An acceptor in a spherical valence band without spin–orbit coupling under uniaxial strain

The Luttinger parameters are γ₁ = 1 and γ₂ = γ₃ = 0.3. With spin-1 matrices J, in effective atomic units, H = 1.1p² − 0.9(p·J)² + 0.05J_z² − 1/r. Enclose E, the lowest level with F_z = L_z + J_z = 2 and odd parity, in the 3D continuum.

Bounds are rounded outwards (lower ones down, upper ones up). Gaps and percentages come from the printed numbers.

The bands' inverse masses are 0.4 and 2.2. At p = 0 the states J_z = 1, 0, −1 have energies 0.05, 0 and 0.05, so the lowest edge is E₀ = 0. The kinetic energy is ½p·Gp for a 9×9 matrix G, whose symmetric choice has eigenvalues −0.5 (×3), 1.3 (×5) and 4. The momenta commute, so 0.9iε_abc J_c can be added to G_ab for free, which makes them 0.4 (×8) and 5.8.

The kinetic energy is at least 0.2p², and the sector's lowest Coulomb level has n = 2, so E ≥ −1/(2·0.4·2²) ≥ −0.3125. From above, the trial function r e^(−λr) with nℓ, m, spin = 2p, 1, 1 has ⟨H⟩ = 0.56λ² − 0.5λ + 0.05, and λ = 0.45 gives E ≤ −0.0616.

To prove E ≥ ε, show that H − ε has no negative eigenvalue. For a share t of the kinetic energy, write H − ε = [t(p² + λ²)/2 − 1/r] + W. The bracket is diagonal in the Sturmians, which are Coulomb functions with the common exponent λ and ⟨1/r⟩ = 1. Its entries are tλn − 1, with n = radial nodes + ℓ + 1, so only the first few are negative. W is a sum of squares ‖Xψ‖². Projecting each Xψ on a few Sturmians can only lower it, and leaves a finite matrix (Bazley–Fox).

Take t = 0.39, λ = 1.1 and ε = −0.236, so that W = ½p·(G − 0.39)p + diag(0.05005, 0.00005, 0.05005). Drop the last term, which is positive. Let c₁ to c₆ be ψ's coefficients on (nℓ, m, spin) = (2p, 1, 1), (3p, 1, 1), (4p, 1, 1), (4f, 3, −1), (4f, 2, 0), (4f, 1, 1). The bracket is nonnegative on all others, and on these it gives
  −0.142c₁² + 0.287c₂² + 0.716c₃² + 0.716c₄² + 0.716c₅² + 0.716c₆².
Projected on n ≤ 3, the term in p·(G − t)p adds
  0.6698(c₁ + 0.002737c₂ − 0.3145c₃ + 1.478c₄ − 0.8534c₅ + 0.3816c₆)²
  + 0.005495(c₂ + (√10/5)c₃ − (36/73)c₄ + (12√3/73)c₅ − 0.1273c₆)²
  + 0.002750(c₃)²
  + 0.02859(c₄ − 0.4108c₅ + 0.1837c₆)²
  + 0.01021(c₅ − 0.08573c₆)²
  + 0.008566(c₆)².
The sum has the diagonal 0.528, 0.293, 0.787, 2.21, 1.22, 0.823. Eliminating c₆ down to c₁ gives the pivots 0.823, 1.16, 1.54, 0.738, 0.292, 0.034. With no negative pivots, E ≥ −0.236.

Now every square is projected on n ≤ N + 1 and ℓ ≤ max ℓ + 1. The upper bound is Rayleigh–Ritz's on n ≤ N, with its own λ, and both are checked in interval arithmetic.
N | max ℓ | functions | λ | t | lower | upper | gap/binding | seconds, given λ
2 | 1 | 1 | 1 | 0.38 | −0.192 | −0.06 | 0.77 | 0.09
3 | 2 | 2 | 0.95 | 0.39 | −0.178 | −0.06 | 0.69 | 0.2
4 | 3 | 6 | 0.9 | 0.398 | −0.1732 | −0.1682 | 0.029 | 0.2
6 | 5 | 17 | 0.9 | 0.398 | −0.17169 | −0.17095 | 0.0043 | 0.2
8 | 6 | 31 | 0.9 | 0.398 | −0.17143 | −0.171240 | 0.0011 | 0.2
11 | 7 | 64 | 0.9 | 0.398 | −0.171336 | −0.171288 | 2.8e-4 | 0.2
15 | 8 | 104 | 0.9 | 0.398 | −0.1713111 | −0.1713012 | 5.8e-5 | 0.3
21 | 9 | 200 | 0.9 | 0.398 | −0.1713044 | −0.17130234 | 1.2e-5 | 0.3
29 | 11 | 358 | 0.9 | 0.398 | −0.17130290 | −0.17130244 | 2.7e-6 | 0.7
41 | 14 | 634 | 0.9 | 0.39 | −0.171302552 | −0.171302455 | 5.7e-7 | 2
The binding energy obeys 0.171302455 ≤ −E ≤ 0.171302552, and relative gaps use its lower end. The earlier lower bounds fall short of the best upper one by 82% (heaviest mass) and 38% (the worked projection).

Keeping only the lowest angular momenta, at N = 21 and the same λ, with t searched afresh:
max ℓ | its weight in ψ at N = 41 (uncertified) | lower | upper
1 | 0.7447 | −0.189 | −0.06
3 | 0.2548 | −0.171323 | −0.17116
5 | 4.1e-4 | −0.1713044 | −0.17130214
7 | 5.5e-7 | −0.1713044 | −0.17130234

The best Ritz function's moments (uncertified), with the first trial's in brackets, are ⟨1/r⟩ ≈ 0.434 (0.225), ⟨r⟩ ≈ 3.02 (5.56), ⟨p²⟩ ≈ 1.01 (0.203), ⟨J_z⟩ ≈ 0.606 (1.00) and ⟨J_z²⟩ ≈ 0.911 (1.00).

Other levels, bounded the same way:
sector | level | lower | upper | level − E ≥ | ≤
F_z = 1, even | 1 | −0.82323 | −0.82316 | −0.65193 | −0.65185
F_z = 0, even | 1 | −0.86657 | −0.86650 | −0.69527 | −0.69519
F_z = 1, odd | 1 | −0.29211 | −0.29210 | −0.12081 | −0.12079

The sector's lowest level of H + gJ_z² is concave in g, and its slope is the mean ⟨J_z²⟩. So the chords between lower bounds at ±g and E ≤ −0.171302455 enclose that mean.
g | lower at g | lower at −g | mean ≥ | ≤
0.01 | −0.162243077 | −0.180450131 | 0.9059 | 0.9148
0.002 | −0.169483184 | −0.173125436 | 0.9096 | 0.9115
0.0002 | −0.171120455 | −0.171484684 | 0.9100 | 0.9112